Grand potential of free fermions on a three-dimensional net with coordination 3, 5 and 6 at T = 1/4

The infinite net has sites A, B, C and D in each cell (r₁,r₂,r₃). The bonds are A–A(0,0,1), A–B, A–B(−1,0,0), A–C, A–C(0,−1,0), B–C, B–C(0,−1,0), B–D, B–D(0,−1,0), C–D(−1,0,0) and their translates, where a bare letter means cell 0. Spinless fermions hop with the one-particle matrix h, whose elements are −1 on every bond, at zero chemical potential. With Boltzmann's constant 1, bound W = −T ln 2 − Ω, where Ω is the grand potential per site.

Bounds are rounded outwards (lower ones down, upper ones up), and the gaps between them come from the printed numbers.

Over h's eigenvalues ε, Ω = ⟨ε⟩/2 − T⟨ln 2cosh(ε/2T)⟩. So W is the mean of g(x) = (1/4) ln cosh(2√x) over the spectrum of x = h². As a sum of T ln(1 + x/ν²) over Matsubara frequencies ν, g has derivatives of alternating sign. The largest absolute row sum of h is 6, so x ≤ 36.

Summing the squares in a row of hᵏ gives the diagonal of h²ᵏ.
At A, h²: 6×1² = 6; h⁴: 6² + 3×2² + 22×1² = 70; h⁶: 13² + 2×12² + 3×11² + 3×4² + 4×3² + 22×2² + 40×1² = 1032.
At B, h²: 6×1² = 6; h⁴: 6² + 5×2² + 12×1² = 68; h⁶: 13² + 2×12² + 11² + 2×10² + 5×4² + 4×3² + 14×2² + 28×1² = 978; h⁸: 68² + 36² + 2×34² + 2×33² + 2×22² + 2×21² + 2×19² + 4×18² + 2×17² + 10² + 2×8² + 4×7² + 7×6² + 16×5² + 7×4² + 8×3² + 30×2² + 48×1² = 16284.
At C, h²: 5×1² = 5; h⁴: 5² + 5×2² + 12×1² = 57; h⁶: 4×12² + 9² + 5×4² + 2×3² + 13×2² + 32×1² = 839; h⁸: 57² + 4×33² + 28² + 2×22² + 4×21² + 4×18² + 2×17² + 2×8² + 4×7² + 3×6² + 12×5² + 5×4² + 16×3² + 29×2² + 52×1² = 14119.
At D, h²: 3×1² = 3; h⁴: 3² + 3×2² + 8×1² = 29; h⁶: 2×10² + 9² + 2×4² + 2×3² + 11×2² + 18×1² = 393; h⁸: 3×29² + 28² + 2×18² + 2×17² + 4×16² + 2×7² + 5×6² + 2×5² + 5×4² + 14×3² + 29×2² + 30×1² = 6237.

For k = 0, 1, …, the moments mₖ = ⟨xᵏ⟩ begin 1, 5, 56, 1621/2, 13556, 502305/2, 10044709/2, 212745921/2. The means of (36 − x)xᵏ begin 31, 124, 2411/2, 15622, 473727/2, 8038271/2.

A Gauss, Radau or Lobatto rule replaces the spectrum by a few weighted nodes with the same moments up to order K, fixing none, one or both ends of x's range as nodes. The others are the roots of a polynomial that is orthogonal under the weight which vanishes at those ends. The rule integrates a Hermite interpolant of g, whose remainder has one sign, so rules with a node at 0 give lower bounds and the others upper bounds.
K = 1: Lobatto gives (31/36) g(0) + (5/36) g(36), so W ≥ 0.392.
   Gauss gives g(5), so W ≤ 0.945.
K = 2: Radau gives (31/56) g(0) + (25/56) g(56/5), so W ≥ 0.669.
   Radau gives (31/32) g(4) + (1/32) g(36) ≈ 0.8010 + 0.0883, so W ≤ 0.890.
K = 3: Lobatto gives 0.5068 g(0) + 0.4854 g(2411/248) + 0.007813 g(36) ≈ 0 + 0.6726 + 0.0221, so W ≥ 0.694.
   Gauss, from the roots of 62x² − 1061x + 1833, gives 0.769155 g(1.9498) + 0.230845 g(15.1631) ≈ 0.4044 + 0.4095, so W ≤ 0.814.
K = 4: Radau, from the roots of 1222x² − 29856x + 136301, gives 0.4068 g(0) + 0.4795 g(6.077) + 0.11366 g(18.355) ≈ 0 + 0.5079 + 0.2238, so W ≥ 0.731.
   Radau, from the roots of 29326x² − 446400x + 645197, gives 0.72239 g(1.617) + 0.27515 g(13.60) + 0.0024557 g(36) ≈ 0.335 + 0.460 + 0.007, so W ≤ 0.802.
K = 5: Lobatto, from the roots of x² − 21.78x + 85.75, gives 0.37677 g(0) + 0.46905 g(5.159) + 0.15327 g(16.62) + 0.00091136 g(36) ≈ 0 + 0.4514 + 0.2859 + 0.0026, so W ≥ 0.739.
   Gauss, from the roots of 332718x³ − 10696742x² + 81052778x − 75914277, gives 0.6235724 g(1.087365) + 0.324270 g(9.92904) + 0.052158 g(21.133) ≈ 0.219452 + 0.454702 + 0.110849, so W ≤ 0.786.

Gaps are relative to the last row's midpoint, W ≈ 0.768, and some odd K are skipped.
K | W ≥ | W ≤ | gap/W
6 | 0.753 | 0.782 | 3.8%
7 | 0.756 | 0.776 | 2.6%
8 | 0.761 | 0.775 | 1.8%
10 | 0.7652 | 0.7709 | 0.74%
12 | 0.7666 | 0.7693 | 0.35%
14 | 0.7672 | 0.7686 | 0.18%
These rules and 14 exact moments took 0.5 s. The high-temperature series begins 5/2 − 56/3 + 12968/45 − 1843616/315 ≈ −5581, with growing terms. At K = 8, knowing only x ≤ 72 gives W ≤ 0.775, and having no ceiling W ≤ 0.776, which multiply the gap by 1.0 and 1.1.

The derivatives of ½√x tanh(√x/2T) and of √x alternate too. At K = 14, the first gives the energy −0.9131 ≤ ⟨H − μN⟩ ≤ −0.9069 per site, hence for the entropy s = (⟨H − μN⟩ − Ω)/T, 0.109 ≤ s ≤ 0.140. The second gives −0.933 ≤ Ω ≤ −0.913 at T = 0.